Electrons at fillings 1/7, 2/7 and 1/2 of bilayer graphene's N = 2 Landau level, between two metal gates

Spin-polarized electrons on the infinite plane are confined to bilayer graphene's N = 2 Landau level, with ν particles per flux quantum. Lengths are in magnetic lengths ℓ, and energies in e²/ℓ. Metal planes lie at distance 3 on both sides. The pair potential is v(r) = Σⱼ (−1)ʲ/√(r² + 36j²), summed over all integers j, with transform v̂(k) = 2π tanh(3k)/k. The level's form factor is F = 1 − (1/2)x + (1/16)x², with x = k². We bound ε, the least interaction energy per particle less the uniform mean field, in this projected model.

Bounds are rounded outwards: lower ones and their terms down, and upper ones (the trial states' energies) up. Gaps and percentages come from the printed numbers.

The guiding centres Rⱼ have a structure factor s = ⟨|Σⱼ exp(ik·Rⱼ)|²⟩/N ≥ 0, averaged over angles and without the mean density's peak. Write x = k² and [f] = ∫s f exp(−x/2) dx. A particle has on average aₘ = 2ν − 2(−1)ᵐ + [Lₘ] ≥ 0 partners of relative angular momentum m, with Laguerre's Lₘ(x). The statistics make aₘ = 0 for even m. With U = (1 − (1/2)x + (1/16)x²)² v̂/(4π), ε = ε₀ + [U]/2, where ε₀ = −½∫U exp(−x/2) dx = −0.26925, rounded down. Since s ≥ 0, any W ≤ U has [W] ≤ [U]. A certificate is a W whose moment the constraints bound from below. Interval arithmetic proves each inequality for all x > 0.

Those are the pair constraints. For three-fermion operators O, ⟨O†O + OO†⟩ ≥ 0 gives matrix conditions on the same unknowns. T2 is for a pair with odd m and a hole with angular momentum j about it, up to some m + j. Its diagonal is aₘ/4 + [ψ] ≥ 1, where ψ = 2(i!/(i + l)!) xˡ Lᵢ⁽ˡ⁾(x)² exp(−x/2), i = min(m, j) and l = |m − j|. T1 is for three particles, up to some total angular momentum, and starts with 3a₁ + a₃ ≥ 16 − 16/(3ν).

ν = 1/7.
W = 0.2385L₀ + 0.1444L₁ + 0.0882L₂ + 0.0329L₃ + 0.0271L₄ + 0.007L₅ = 0.5381 − 0.5629x + 0.4195x²/2 − 0.2113x³/6 + 0.0621x⁴/24 − 0.007x⁵/120 ≤ U

x | 0.5 | 1.3 | 2 | 5.1 | 7 | 13.1
U | 0.4027 | 0.0908 | 0.0221 | 0.0013 | 0.0598 | 3.700
W | 0.3048 | 0.0906 | 0.0091 | 0.0006 | 0.0284 | 3.686

So [W] = 0.339 − 1.0762ν + 0.1444a₁ + 0.0329a₃ + 0.007a₅, and ε ≥ −0.26925 + 0.09262 = −0.17663.

ν = 2/7.
W = 0.1199L₀ + 0.064L₁ + 0.0385L₂ + 0.003L₃ + 0.0127L₄ + 0.0012L₅ = 0.2393 − 0.2068x + 0.1357x²/2 − 0.0658x³/6 + 0.0187x⁴/24 − 0.0012x⁵/120 ≤ U

x | 0.5 | 1 | 2.2 | 4 | 7.8 | 10 | 15 | 20.1
U | 0.4027 | 0.1574 | 0.0138 | 0 | 0.1458 | 0.8005 | 7.383 | 29.27
W | 0.1515 | 0.0902 | 0.0137 | −0.0149 | 0.1454 | 0.7813 | 7.243 | 28.81

So [W] = 0.2058 − 0.4786ν + 0.064a₁ + 0.003a₃ + 0.0012a₅, and ε ≥ −0.26925 + 0.03452 = −0.23473.

ν = 1/2. Use T2 for m = 1 and j = 4, with ψ = (1/12)x³(4 − x)² exp(−x/2). The optimum with pair constraints alone violates it, with a₁/4 + [ψ] = 0.529.
W = 0.1476L₀ + 0.0993L₁ + 0.0489L₂ + 0.031L₃ + 0.0227L₄ − 0.0018L₆ + 0.0252ψ = 0.3477 − 0.3701x + 0.2511x²/2 − 0.0858x³/6 − 0.0043x⁴/24 + 0.0108x⁵/120 − 0.0018x⁶/720 + 0.0252ψ ≤ U

x | 0.5 | 1 | 2.4 | 5 | 7 | 10 | 18.9
U | 0.4027 | 0.1574 | 0.0083 | 0.0009 | 0.0598 | 0.8005 | 22.14
W | 0.1947 | 0.1002 | 0.0081 | 0.0002 | −0.0119 | 0.1194 | 22.14

So [W] ≥ 0.01703 + 0.0252(a₁/4 + [ψ] − 1) + 0.031(3a₁ + a₃ − 16/3), and ε ≥ −0.26925 + 0.00851 = −0.26074.

Upper bounds come from Hartree–Fock states. Uniform occupation gives νε₀, and each density wave adds its direct energy less its exchange. Laughlin's 1/p state has aₘ = 0 for m < p, so its energy is at most the largest that the constraints then allow. Each crystal starts as named and is iterated towards self-consistency, which changes its pattern where marked. One crystal that converged poorly is left out.

State | ν = 1/7 | ν = 2/7 | ν = 1/2
uniform occupation | −0.0384 | −0.0769 | −0.1346
stripes | −0.1281 (period 5.6) | −0.1780 (period 4.6) | −0.2132 (period 4.2)
triangular Wigner crystal | −0.1580 | −0.2047 | −0.2203
triangular crystal of 2-particle bubbles | −0.1442 (relaxed to a honeycomb) | −0.1611 | −0.2153
Laughlin fluid | −0.0897 (1/7) | −0.0813 (1/3 with quasiholes) | –
triangular crystal of 3-particle bubbles | – | −0.1078 | −0.2029
triangular crystal of 4-particle bubbles | – | −0.1823 (relaxed to another pattern) | −0.1864
domains of Laughlin's 1/3 and 2/3 | – | – | −0.1082

Optimized lower bounds follow, first from the pair constraints up to a given m, and last with one group of them left out.

Constraints | ν = 1/7 | ν = 2/7 | ν = 1/2 | Time
s ≥ 0 alone | −0.2693 | −0.2693 | −0.2693 | –
m ≤ 1 | −0.2608 | −0.2676 | −0.2693 | 0.03 s
m ≤ 3 | −0.2174 | −0.2495 | −0.2693 | 0.06 s
m ≤ 5 | −0.1763 | −0.2345 | −0.2693 | 0.05 s
m ≤ 7 | −0.1688 | −0.2329 | −0.2671 | 0.05 s
m ≤ 11 | −0.1663 | −0.2323 | −0.2670 | 0.09 s
m ≤ 15 | −0.1662 | −0.2318 | −0.2670 | 0.1 s
m ≤ 19 | −0.1662 | −0.2317 | −0.2670 | 0.1 s
pairs and T1 to 15 | −0.1662 | −0.2317 | −0.2544 | 0.3 s
pairs and T2 to 4 | −0.1662 | −0.2317 | −0.2665 | 0.1 s
pairs and T2 to 10 | −0.1661 | −0.2293 | −0.2512 | 0.3 s
pairs and T1 to 15 and T2 to 16 | −0.1659 | −0.2247 | −0.2497 | 1.0 s
m ≤ 19 without the statistics' zeros | −0.1662 | −0.2337 | −0.2671 | –
m ≤ 19 without aₘ ≥ 0 | −0.2653 | −0.2660 | −0.2670 | –

With gaps relative to the best trial state's gain over uniform occupation:
At ν = 1/7, −0.1659 ≤ ε ≤ −0.1580 (6.6%); T1 and T2 close 3.7% of the gap that pairs leave.
At ν = 2/7, −0.2247 ≤ ε ≤ −0.2047 (16%); T1 and T2 close 26% of the gap that pairs leave.
At ν = 1/2, −0.2497 ≤ ε ≤ −0.2203 (34%); T1 and T2 close 37% of the gap that pairs leave.

The first amplitudes at the relaxations' optima are uncertified, and 0 means under 0.0005.

m | 1 | 3 | 5 | 7
pseudopotential Vₘ | 0.275 | 0.124 | 0.0703 | 0.0413
ν = 1/7: aₘ with pair constraints | 0 | 0 | 0 | 0
with T1 and T2 | 0 | 0 | 0 | 0
in the best trial state | 0 | 0.01 | 0.10 | 0.39
ν = 2/7: aₘ with pair constraints | 0 | 0 | 2.73 | 3.58
with T1 and T2 | 0 | 0.77 | 1.89 | 0.85
in the best trial state | 0.13 | 0.90 | 1.80 | 1.74
ν = 1/2: aₘ with pair constraints | 0.17 | 4.70 | 1.36 | 0
with T1 and T2 | 0.72 | 3.18 | 2.02 | 1.30
in the best trial state | 1.17 | 2.57 | 1.99 | 1.50